Frustrating spins 7/2 on a square pyramid

All 5 sites have spin s = 7/2. H = Σ J Sᵢ·Sⱼ over 8 bonds:
J = 1 on 1–5, 2–3, 2–5, 3–4, 4–5
J = x on 1–2, 1–4, 3–5
As x rises from 0, bound the first point x* at which the ground state's total spin changes.

Bounds are rounded outwards (lower ones down, upper ones up), and the intercepts and slopes of the states' lines are rounded up. Percentages come from the printed bounds.

Write H = A + xB. For x ≤ 0, Lieb–Mattis applies to the sublattices {1,2,4} and {3,5}, of spins 3×7/2 = 21/2 and 2×7/2 = 7, so S = 7/2. Let E be the lowest energy with S = 7/2, and F that of the other 17 sectors. Certified diagonalization (0.1 s) gives, at x = 0:
S | multiplets | energy ≥ | slope ⟨B⟩ ≤
1/2 | 80 | −55.524 | 6.142
3/2 | 154 | −59.593 | 14.624
5/2 | 216 | −63.646 | 24.531
7/2 | 260 | −67.697 | 35.756
9/2 | 280 | −64.546 | 34.808
11/2 | 280 | −60.580 | 33.962
13/2 | 264 | −55.754 | 33.287
The 11 sectors left out have energy ≥ −50.029.

Split B into solvable pieces, with S(…) summing spins:
  S₁·S(2,4) ≥ −(7/2)×(7 + 1) = −28
  S₃·S₅ ≥ −(7/2)×(7/2 + 1) = −15.75
So B ≥ −28 − 15.75 = −43.75. By Weyl, F ≥ −64.546 − 43.75x while E's state at x = 0 gives E ≤ −67.696 + 35.756x, so x* ≥ 3.15/79.506 ≥ 0.0396.

E and F are concave, so they lie above their chords and below their states' lines ⟨A⟩ + x⟨B⟩. The spin holds while one of E's lines is under F's chords, and has changed once one of F's lines is under E's chords. A coarse scan first finds the spin changed at x = 0.5, so start there.
x = 0.5: E ≥ −52.665 with line −57.602 + 9.877x, and F ≥ −54.794 (S = 3/2) with line −53.832 − 1.922x.
  −67.696 + 35.756x minus F's chord is −3.15 at 0 and 4.976 at 0.5, so x* ≥ 0.5×3.15/8.126 ≥ 0.19.
  −53.832 − 1.922x minus E's chord is 13.865 at 0 and −2.128 at 0.5, so x* ≤ 0.5×13.865/15.993 ≤ 0.44.
x = 0.3: E ≥ −57.306 with line −66.947 + 32.141x, and F ≥ −56.777 (S = 5/2) with line −62.692 + 19.722x.
  [0, 0.3] is safe: at worst, at 0.3, −57.304 < −56.777.
  −66.947 + 32.141x minus F's chord is −0.5277 at 0.3 and 3.9175 at 0.5, so x* ≥ 0.3 + 0.2×0.5277/4.4452 ≥ 0.323.
  −53.832 − 1.922x minus E's chord is 2.8974 at 0.3 and −2.128 at 0.5, so x* ≤ 0.3 + 0.2×2.8974/5.0254 ≤ 0.416.
x = 0.35: E ≥ −55.757 with line −66.095 + 29.541x, and F ≥ −55.849 (S = 5/2) with line −61.876 + 17.225x.
  −66.095 + 29.541x minus F's chord is −0.4557 at 0.3 and 0.09335 at 0.35, so x* ≥ 0.3 + 0.05×0.4557/0.54905 ≥ 0.3414.
  −61.876 + 17.225x minus E's chord is 0.5975 at 0.3 and −0.09025 at 0.35, so x* ≤ 0.3 + 0.05×0.5975/0.68775 ≤ 0.3435.
x = 0.342: E ≥ −55.9951 with line −66.2813 + 30.0769x, and F ≥ −55.9879 (S = 5/2) with line −62.0397 + 17.6957x.
  [0.3, 0.342] is safe: at worst, at 0.342, −55.995 < −55.988.
  −66.2813 + 30.0769x minus F's chord is −0.0071002 at 0.342 and 0.094615 at 0.35, so x* ≥ 0.342 + 0.008×0.0071002/0.1017152 ≥ 0.3425.
  −62.0397 + 17.6957x minus E's chord is 0.0073294 at 0.342 and −0.089205 at 0.35, so x* ≤ 0.342 + 0.008×0.0073294/0.0965344 ≤ 0.3427.

So 0.3425 ≤ x* ≤ 0.3427. The width is 0.058% of the lower end, and Weyl's bound reached 12% of that end. To first order in x, S = 5/2 would cross at (−63.646 + 67.697)/(35.756 − 24.531) ≈ 0.361. Classical spins start to cant near 0.310. Further diagonalization finds a ground state with S = 5/2 at x = 0.344; S = 3/2 at x = 0.5; S = 1/2 at x = 1; S = 3/2 at x = 1.5; S = 5/2 at x = 2; S = 7/2 at x = 3, 5 and 10.